Raising a 2-RDM bound without knowing the answer: 8 electrons in 6 orbitals of CuN at 1.75 Å

CuN, with its nuclei 1.75 Å apart along z. We keep 8 electrons in 6 atom-centred combinations of RHF/def2-SVP orbitals, and freeze the other 28. They are 1 = s(Cu), 2 = sp(N→Cu), 3 = dyz(Cu), 4 = dx²−y²(Cu), 5 = py(N), 6 = px(N).

H = Σ h_pq E_pq + ½ Σ (pq|rs)(E_pq E_rs − δ_qr E_ps), where E_pq = a_p†a_q + b_p†b_q, and a and b annihilate up and down electrons. Our bounds are for this finite model, defined by these rounded integrals, with h_pq = h_qp, (pq|rs) = (qp|rs) = (rs|pq) and all others zero. All energies are in millihartree.
h11 = −2669, h22 = −3812, h33 = −4779, h44 = −4735, h55 = −3172, h66 = −3290, h12 = −287, h14 = 43, h24 = 9, h35 = −7
(11|11) = 304, (11|22) = 286, (11|33) = 417, (11|44) = 414, (11|55) = 249, (11|66) = 250, (22|22) = 783, (22|33) = 372, (22|44) = 357, (22|55) = 605, (22|66) = 642, (33|33) = 1029, (33|44) = 946, (33|55) = 296, (33|66) = 305, (44|44) = 1027, (44|55) = 288, (44|66) = 299, (55|55) = 626, (55|66) = 602, (66|66) = 718
(12|12) = 11, (13|13) = 9, (14|14) = 9, (15|15) = 8, (16|16) = 4, (23|23) = 3, (24|24) = 1, (25|25) = 59, (26|26) = 58, (34|34) = 41, (35|35) = 3, (36|36) = 1, (45|45) = 1, (46|46) = 1, (56|56) = 33
(11|12) = 10, (11|14) = −3, (11|35) = −4, (22|12) = 25, (22|14) = −3, (22|24) = −4, (22|35) = 15, (33|12) = 19, (33|14) = −11, (33|24) = −1, (33|35) = −26, (44|12) = 18, (44|14) = −14, (44|24) = 4, (44|35) = −23, (55|12) = 14, (55|14) = −2, (55|24) = −3, (55|35) = 11, (66|12) = 11, (66|14) = −1, (66|24) = −1, (66|35) = 10
(12|35) = 3, (13|15) = 1, (13|23) = 1, (13|25) = 4, (13|34) = −6, (15|23) = 3, (15|25) = 9, (15|34) = −1, (15|45) = −1, (16|26) = 4, (23|25) = 8, (23|34) = −2, (23|45) = −1, (25|34) = −3, (25|45) = −2, (26|46) = 1, (34|45) = −2

We want a good lower bound on the energy E of the lowest singlet, and will compare with a trial state only at the end. The variational 2-RDM (two-electron reduced density matrix) lower bound, or bootstrap, is a semidefinite program. Its unknowns are the one- and two-body moments (expectation values), and it minimizes ⟨H⟩ under conditions that the true state meets. The moments that it finds, the minimizer, need not be those of any state. They can be taken real, and averaged over spin rotations and the changes of orbitals' signs that leave H unchanged. We start with the sum rules ⟨N⟩ = 8, ⟨E_pq N⟩ = 8⟨E_pq⟩ and ⟨S²⟩ = 0, and with ⟨O†O⟩ ≥ 0 for every O that removes two electrons (the P condition), adds two (Q) or moves one (G). At each step we try further conditions, going on to larger ones, up to a limit, if none gains much. We shortlist them by their results, and from that list keep the cheapest that gains at least nine tenths as much as the best.

For orbital 1, say, α1 = a1†a1, β1 = b1†b1, α1′ = 1 − α1, n1 = E11, m1 = 2 − n1, q1 = n1 − 1, S1 is its spin, and z1 and d1 project on zero and double occupation. Numbers are computed in floating point unless they are called proved. Proved bounds are rounded outwards. Unproved energies and gains can be off by 1 in their last digit, as we round them so that they add up. Working uses the printed numbers, an expectation value given without working uses the unrounded moments, and a 0 may be a small number rounded.

Step 1. P, Q and G give −18495.291. We show a few of the moments, rounded, in units of 10⁻⁵.
moment | meaning | minimizer
q2 | excess electrons in sp(N→Cu) | 56252
q1 | excess electrons in s(Cu) | −56054
n6 | electrons in px(N) | 38640
m5n6 | holes in py(N) times electrons in px(N) | 74314
q1q2 | excess electrons in s(Cu) times excess electrons in sp(N→Cu) | −60520
q2m5 | excess electrons in sp(N→Cu) times holes in py(N) | 16715
S1·S2 | spin correlation of s(Cu) and sp(N→Cu) | −29410
S3·S5 | spin correlation of dyz(Cu) and py(N) | −621
S5·S6 | spin correlation of py(N) and px(N) | −540
E21 | an electron from s(Cu) to sp(N→Cu) | 80140
E65² | a pair from py(N) to px(N) | −75709
E21² | a pair from s(Cu) to sp(N→Cu) | 21828

Erdahl's T1 condition is ⟨O†O + OO†⟩ ≥ 0 for any sum O of products of three annihilators. The three-body terms cancel. T2 is like T1, but for products of a creator followed by two annihilators. The negative eigenvalues of the whole T1 matrix, over spin orbitals, add up to −4171 in those units, with most weight on products of the orbitals 266 (14%), 566 (11%), 556 (10%) and 256 (9%). Those of T2 add up to −24405, led by 5†12 (6%), 1†56 (5%), 6†12 (5%) and 6†15 (4%).

To find the numbered tests, we scan thousands of simple inequalities at the minimizer, and pick a few that it breaks, favouring short ones with a large estimated gain.

(1) X = α1 + α2 − β2 takes integer values, so X(X − 1) ≥ 0.
⟨½X(X − 1)⟩ = ⟨β2 + α1α2 − α1β2 − α2β2⟩ = 78126 + 116 − 19723 − 58554 = −35, which is impossible.

(2) This tests the amplitude for moving an electron from dyz(Cu) to py(N) with the T1 operators u = a5a6b6, v = a3a6b6 and w = a2b2a5, writing (u,v) for ⟨u†v + vu†⟩.
(u,u) = ⟨α5α6β6 + α5′α6′β6′⟩ = ⟨α5′ − α5′α6 − α5′β6 + α6β6⟩ = 18797 − 18758 − 18398 + 18732 = 373
(v,v) = ⟨α3α6β6 + α3′α6′β6′⟩ = ⟨α3′ − α3′α6 − α3′β6 + α6β6⟩ = 596 − 528 − 343 + 18732 = 18457
(w,w) = ⟨α2β2α5 + α2′β2′α5′⟩ = ⟨α5′ + α2β2 − α2α5′ − β2α5′⟩ = 18797 + 58554 − 13641 − 13513 = 50197
(u,v) = ⟨−a5†a3 + a5†a3α6 + a5†a3β6⟩ = −2625 + 2677 + 2465 = 2517
(u,w) = ⟨a6†b6†b2a2⟩ = −3105
(v,w) = 0
For O = 15u − 2v + w, (O,O) = 225(373) + 4(18457) + 50197 − 60(2517) + 30(−3105) − 4(0) = −36220, which is impossible.

Braces limit O to some orbitals. Three sets in braces give the orbitals for each of O's three factors. Doublet or quartet limits O to that spin. We can ask that a few orbitals have a positive reduced density matrix, with only the electron numbers and spins that the other orbitals can complete. Its higher moments are new unknowns, shared with any other condition on those orbitals.
A condition's cost is its number of Lagrange multipliers: one for an equation or inequality, and r(r + 1)/2 for each spin block with r rows, which makes 2034 for P, Q and G. Its least eigenvalue is that of its matrix at the current minimizer, in the moments' units, with a row for each distinct product of operators. Its gain is the rise in the bound when we add it and solve again. A density matrix has a row for each allowed state. Higher moments are chosen to make the least eigenvalue as large as possible, even where kept conditions share them.
To search for good orbitals for a type of condition, we estimate the gains of many choices, solve with up to three of the most promising, and list the best. Other candidates may just take the orbitals of a numbered test. In all we solve with 15 conditions, and list 8.
condition | cost | least eigenvalue | gain
(1) alone | 1 | – | 0.034
(2) alone | 1 | – | 0.064
(2) with any coefficients | 6 | −159 | 0.067
T2 on {1,2}†{1}{2} | 13 | −84 | 0.233
density matrix of {1,2} | 15 | −21 | 0.234
T1 on {1,2,6} | 37 | −110 | 0.034
quartet T2 on {1,2,6} | 45 | −256 | 0.379
quartet T1 on {1,2,3,4,5} | 55 | 4.0 | 0.000
We keep quartet T2 on {1,2,6}, and the bound rises to −18494.912.

Step 2. The unit is now 10⁻⁴. From here on we mostly pick moments that have changed a lot, or that a test below depends on.
moment | meaning | last minimizer | minimizer
q1 | excess electrons in s(Cu) | −5605 | −5621
m5n6 | holes in py(N) times electrons in px(N) | 7431 | 7535
S2·S6 | spin correlation of sp(N→Cu) and px(N) | 34 | 1
S5·S6 | spin correlation of py(N) and px(N) | −54 | −9
E65² | a pair from py(N) to px(N) | −7571 | −7685

The negative eigenvalues of T1 add up to −311, led by 266 (24%), 155 (12%), 166 (8%) and 113 (8%). Those of T2 add up to −2083, led by 5†26 (9%), 6†15 (8%), 6†13 (4%) and 6†56 (4%).

(3) This tests the amplitude for moving an electron from s(Cu) to sp(N→Cu) with the T1 operators u = a1b1a3, v = a1b2a3 and w = a1b1a5.
(u,u) = ⟨α1β1α3 + α1′β1′α3′⟩ = ⟨α3′ + α1β1 − α1α3′ − β1α3′⟩ = 55 + 217 − 33 − 39 = 200
(v,v) = ⟨α1β2α3 + α1′β2′α3′⟩ = ⟨α3′ + α1β2 − α1α3′ − β2α3′⟩ = 55 + 1973 − 33 − 21 = 1974
(w,w) = ⟨α1β1α5 + α1′β1′α5′⟩ = ⟨α5′ + α1β1 − α1α5′ − β1α5′⟩ = 1887 + 217 − 522 − 510 = 1072
(u,v) = ⟨b2†b1α1 − b2†b1α3′⟩ = 645 − 10 = 635
(u,w) = ⟨−a5†a3 + a5†a3α1 + a5†a3β1⟩ = −251 + 94 + 120 = −37
(v,w) = ⟨a5†b1†b2a3⟩ = 169
For O = 12u − 4v + w, (O,O) = 144(200) + 16(1974) + 1072 − 96(635) + 24(−37) − 8(169) = −1744, which is impossible.

(4) X = n6 − m5, the electrons in py(N) and px(N) less 2, takes integer values, so X² ≥ X.
⟨X⟩ = ⟨n6 − m5⟩ = 3883 − 3773 = 110
⟨X²⟩ = ⟨m5 + n6 + 2 z5 + 2 d6 − 2 m5n6⟩ = 3773 + 3883 + 2(1840) + 2(1917) − 2(7535) = 100
⟨½X(X − 1)⟩ = ½(100) − ½(110) = −5, which is impossible.

(5) X = α3′ + β6 − β5′ takes integer values, so X(X − 1) ≥ 0.
⟨½X(X − 1)⟩ = ⟨β5′ − α3′β5′ + α3′β6 − β5′β6⟩ = 1887 − 37 + 32 − 1887 = −5, which is impossible.

T2′ extends T2 by letting each of its two squares add its own single annihilators, on any of the same orbitals, to O.
We solve with 18 conditions, and list 12.
condition | cost | least eigenvalue | gain
(3) alone | 1 | – | 0.061
(5) alone | 1 | – | 0.031
T2 on {3}†{5}{6} | 4 | −4.6 | 0.031
(4) for every choice of orbitals | 15 | – | 0.013
density matrix of {5,6} | 15 | −0.58 | 0.013
density matrix of {1,2} | 15 | 0.04 | 0.000
T1 on {1}{1,2}{3,5} | 24 | −13 | 0.080
quartet T2 on {1,2,5} | 45 | −11 | 0.035
quartet T1 on {1,2,3,4,5} | 55 | 1.1 | 0.000
T2′ on {1,2} | 81 | 0.15 | 0.000
density matrices of {1,2,3} and {1,2,5} | 182 | −3.1 | 0.537
density matrices of all pairs | 225 | −0.58 | 0.013
The last addition has cut the gain of the density matrix of {1,2} from 0.234 to 0.000. We keep the density matrices of {1,2,3} and {1,2,5}, and the bound rises to −18494.375.

Step 3.
moment | meaning | last minimizer | minimizer
m4 | holes in dx²−y²(Cu) | 4 | 27
m5n6 | holes in py(N) times electrons in px(N) | 7535 | 7701
S4·S6 | spin correlation of dx²−y²(Cu) and px(N) | 0 | −15
E21 | an electron from s(Cu) to sp(N→Cu) | 8019 | 8026
E61² | a pair from s(Cu) to px(N) | −36 | −8

The negative eigenvalues of T1 add up to −155, led by 566 (19%), 266 (15%), 114 (11%) and 112 (8%). Those of T2 add up to −1025, led by 2†14 (5%), 6†56 (5%), 3†56 (5%) and 1†56 (5%).

(6) This tests the amplitude for moving two electrons from dyz(Cu) and py(N) to px(N) with the T1 operators u = a5a6b6, v = a1b1a5, w = a2b2a5 and x = a3a5b5.
(u,u) = ⟨α5α6β6 + α5′α6′β6′⟩ = ⟨α5′ − α5′α6 − α5′β6 + α6β6⟩ = 31
(v,v) = ⟨α1β1α5 + α1′β1′α5′⟩ = ⟨α5′ + α1β1 − α1α5′ − β1α5′⟩ = 1129
(w,w) = ⟨α2β2α5 + α2′β2′α5′⟩ = ⟨α5′ + α2β2 − α2α5′ − β2α5′⟩ = 4980
(x,x) = ⟨α3α5β5 + α3′α5′β5′⟩ = ⟨1 − α3′ − α5′ − β5′ + α3′α5′ + α3′β5′ + α5′β5′⟩ = 8007
(u,v) = ⟨a6†b6†b1a1⟩ = −4
(u,w) = ⟨a6†b6†b2a2⟩ = −217
(u,x) = ⟨−a6†b6†b5a3⟩ = −479
(v,w) = ⟨a2†b2†b1a1⟩ = 1124
(v,x) = ⟨−a1†b1†b5a3⟩ = −27
(w,x) = ⟨−a2†b2†b5a3⟩ = 3
For O = 17u − v + w + x, (O,O) = 289(31) + 1129 + 4980 + 8007 − 34(−4) + 34(−217) + 34(−479) − 2(1124) − 2(−27) + 2(3) = −2641, which is impossible.

(7) X = α1 + α2 + α6 + β6 − α5′ − β5′ − 1 takes integer values, so X(X − 1) ≥ 0.
⟨½X(X − 1)⟩ = ⟨1 − α1 − α2 + 2 α5′ + 2 β5′ − α6 − β6 + α1α2 − α1α5′ − α1β5′ + α1α6 + α1β6 − α2α5′ − α2β5′ + α2α6 + α2β6 + α5′β5′ − α5′α6 − β5′α6 − α5′β6 − β5′β6 + α6β6⟩ = −9, which is impossible.

We solve with 26 conditions, and list 12. From a long list like this one we also drop some at random, but never the best of all.
condition | cost | least eigenvalue | gain
(7) alone | 1 | – | 0.071
(6) alone | 1 | – | 0.029
(6) with any coefficients | 10 | −8.6 | 0.032
T1 on {1}{1,2}{3,5} | 24 | −3.1 | 0.015
T1 on {1,2,4} | 37 | −10 | 0.049
quartet T1 | 210 | 0.97 | 0.000
quartet T2 on {1,2,4,5} | 300 | −9.7 | 0.070
density matrix of {1,2,5,6} | 507 | −1.6 | 0.639
quartet T2 on {1,2,3,4}†{1,4,5,6}{2,4,5,6} | 820 | −9.2 | 0.143
T1 on {1,2,3,5,6} | 875 | −21 | 0.175
T2′ on {1,2,4,6}†{1,2,6}{1,2,4,6} | 2646 | −16 | 0.113
all of T1 | 2695 | −27 | 0.311
We keep the density matrix of {1,2,5,6}, and the bound rises to −18493.736.

Step 4.
moment | meaning | last minimizer | minimizer
m4 | holes in dx²−y²(Cu) | 27 | 2
S4·S6 | spin correlation of dx²−y²(Cu) and px(N) | −15 | 0
S5·S6 | spin correlation of py(N) and px(N) | −19 | −1
E21 | an electron from s(Cu) to sp(N→Cu) | 8026 | 8042
E15E25 | electrons from py(N) to s(Cu) and from py(N) to sp(N→Cu) | 216 | 160

The negative eigenvalues of T1 add up to −27, led by 566 (24%), 113 (16%), 123 (12%) and 112 (11%). Those of T2 add up to −241, led by 3†56 (14%), 6†56 (9%), 5†35 (8%) and 6†66 (6%).

The Brillouin conditions are ⟨[H, E_pq]⟩ = 0, which holds in any eigenstate.
We solve with 12 conditions, and list 8.
condition | cost | least eigenvalue | gain
Brillouin conditions | 15 | – | 0.001
T2′ on {3,5,6} | 606 | −3.1 | 0.018
density matrices of {1,2,3,5} and {2,3,5,6} | 1014 | −1.3 | 0.204
all of T1 | 2695 | −5.2 | 0.076
quartet T2 on {1,2,3,5,6}†{1,3,4,5,6}{2,3,4,5,6} | 2850 | −4.3 | 0.094
T2 on {1,3,5,6}†{1,5,6}{1,2,3,5,6} | 4236 | −22 | 0.065
T2′ on {1,2,3,5,6} | 10455 | −43 | 0.183
T2′ on {1,2,3,4}†{1,2,5,6}{1,2,3,4,5,6} | 11466 | −3.7 | 0.130
We keep the density matrices of {1,2,3,5} and {2,3,5,6}, and the bound rises to −18493.532.

Step 5.
moment | meaning | last minimizer | minimizer
n6 | electrons in px(N) | 3903 | 3859
S1·S6 | spin correlation of s(Cu) and px(N) | −6 | 0
S3·S5 | spin correlation of dyz(Cu) and py(N) | −49 | −41
E21 | an electron from s(Cu) to sp(N→Cu) | 8042 | 8050
E25² | a pair from py(N) to sp(N→Cu) | 190 | 185

The whole T1 matrix has hardly any negative part. The negative eigenvalues of T2 add up to −8, led by 5†12 (9%), 4†45 (9%), 3†14 (6%) and 4†23 (5%).

condition | cost | least eigenvalue | gain
Brillouin conditions | 15 | – | 0.001
density matrices of all pairs | 225 | 0 | 0.000
all of T1 | 2695 | −0.11 | 0.001
quartet T2 | 4095 | −0.25 | 0.003
T2 on {2,3,4,5}†{1,2,4,5}{2,3,4,5,6} | 9346 | −0.24 | 0.002
We keep quartet T2, and the bound rises to −18493.529.

We stop here, as the conditions' gains have become small next to their total so far.

How much is still missing? The bound has risen by 1.762, while the sum of T2's negative eigenvalues, in units of 10⁻⁴, has gone from −2440 to −1. But that sum can't see what T2 itself misses, so a small one doesn't mean a small gap. To know, we need an upper bound.
A configuration lists the number of electrons in each orbital. The upper bound comes from a trial state, here the lowest singlet eigenvector, at −18493.526. Its main configurations, with their weights rounded down, are 022220 49.2%, 112220 29.8%, 022202 9.7%, 112202 8.2%, 202220 1.6%, 202202 0.58%. So the gap was 1.765 and is now 0.003, with over 99% of it closed.

These five additions cost 5843. Leaving out each addition in turn would lose 0.000, 0.000, 0.083, 0.108 and 0.003. So the density matrices of {1,2,3} and {1,2,5}, for one, could now be dropped. For comparison, P, Q and G would leave 0.812 with all of T1 at a cost of 2695, or 0.037 with all of T2′ at a cost of 30201.

For the conditions that we kept, the Lagrange multipliers write H as a constant plus terms with nonnegative expectation values (a sum-of-squares certificate, too long to print). Rounding them and the trial state, checking in exact arithmetic and rounding the result outwards proves −18493.530 ≤ E ≤ −18493.525.
Evaluating the certificate in the trial state shows where the remaining gap is, rounded so as to add up: 0.001 in the density matrix of {1,2,5,6}, 0.001 in the density matrices of {1,2,3,5} and {2,3,5,6} and 0.001 in quartet T2. The other conditions have under 0.001 each.